He⁺ in a hard sphere with an electric field

In atomic units and without spin, H = ½p² − 2/r + z in the continuum ball r < 2, with ψ = 0 at its wall. Enclose E, the lowest level with L_z = 0. Levels are counted within that sector.

Bounds are rounded outwards (lower ones and floors down, upper ones up). Gaps come from the printed numbers.

Split off U = z, which is at least −2 in the ball. The rest separates, and local energies bound its first levels:
level | orbital | at least | with U = −2
1 | 1s | −1.934 | −3.934
2 | 2p | 0.574 | −1.426
3 | 2s | 1.680 | −0.320
4 | 3d | 2.485 | 0.485

Try f = (2 − r)Y(0, 0), where Y(ℓ, m) are normalized spherical harmonics with Condon–Shortley signs.
  zY(0, 0) = r[(√3/3)Y(1, 0)], and ⟨r⟩ = 1.
With ⟨½p²⟩ = 5/4 and ⟨1/r⟩ = 5/4, E ≤ 1.25 − 2.5 ≤ −1.250, and the variance is 3.193. Temple's bound E ≥ ⟨H⟩ − variance/(ρ − ⟨H⟩) needs a floor ρ under level 2 but above ⟨H⟩, and −1.426 is too low.

To raise it, replace U by sU − 2(1 − s), so that every level rises with s. A floor ρ for one level then stays valid at larger s. There, each negative root of (H − ρ)v = μ(H − ρ)²v in a basis gives a floor ρ + 1/μ for one of the levels below (Lehmann). With 105 polynomials, and each s chosen beforehand from their Ritz values:
s | floor used | new floors, from level 1 | seconds, given the matrices
0.35 | 0.485 for level 4 | −3.243, −0.766, 0.398 | 0.006
1 | 0.398 for level 3 | −2.010, 0.297 | 0.006
With ρ = 0.297 as the floor for level 2, the single function f gives about −1.2500 − 3.193/1.547, so E ≥ −3.4. Four orthogonal functions, each normalized, do better:
function | row of H | row of H² | coefficient
(2 − r)Y(0, 0) | −1.25, 1.32, 0.62, 0 | 4.76, 0.25, 0.27, 1.34 | 10
(2 − r)(r − 1)Y(0, 0) | 1.32, 1.75, 0.41, 0.53 | 0.25, 15.32, 2.76, 5.77 | −1
r(2 − r)Y(1, 0) | 0.62, 0.41, 0.88, 1.26 | 0.27, 2.76, 4.50, 15.38 | −6
r(2 − r)(r − 5/4)Y(1, 0) | 0, 0.53, 1.26, 5.93 | 1.34, 5.77, 15.38, 72.95 | 1
That mixture has ⟨H⟩ ≈ −197.7/138 ≈ −1.43, ⟨H²⟩ ≈ 552.69/138 ≈ 4.01 and variance 1.97, so −2.6 ≤ E ≤ −1.4.

Lehmann's lower bound is Temple's for the best mixture. Here it and Ritz's upper bound use polynomials in r, x, y and z that vanish at the wall, and Δ ≈ 2.31 is the distance to level 2.
degree | functions | Lehmann from −1.426 | Lehmann from 0.297 | Ritz | gap/Δ | seconds, given the matrices
1 | 1 | no bound | −3.4 | −1.2 | 0.95 | 0.004
2 | 3 | −7.8 | −2.75 | −1.82 | 0.40 | 0.004
3 | 6 | −3.5 | −2.35 | −1.98 | 0.16 | 0.005
4 | 10 | −2.16 | −2.043 | −2.007 | 0.016 | 0.004
5 | 15 | −2.0170 | −2.0110 | −2.0091 | 8.2e-4 | 0.005
7 | 28 | −2.009187 | −2.0091782 | −2.0091754 | 1.2e-6 | 0.005
9 | 45 | −2.0091755304 | −2.0091755239 | −2.0091755216 | 1.0e-9 | 0.005

The best function has ⟨z⟩ ≈ −0.156 (f has 0), and its largest weights are 0.9694 on Y(0, 0), 0.0300 on Y(1, 0), 5.1e-4 on Y(2, 0) and 5.1e-6 on Y(3, 0) (uncertified).

Scaling the applied field:
factor | steps in s | level 2's floor before | after | lower | upper
0.1 | 0 | 0.374 | 0.374 | −1.93381 | −1.93380
0.3 | 1 | −0.026 | 0.545 | −1.93977 | −1.93976
0.7 | 1 | −0.826 | 0.197 | −1.96991 | −1.96990
1 | 2 | −1.426 | 0.297 | −2.00918 | −2.00917
1.3 | 3 | −2.026 | 0.145 | −2.06380 | −2.06379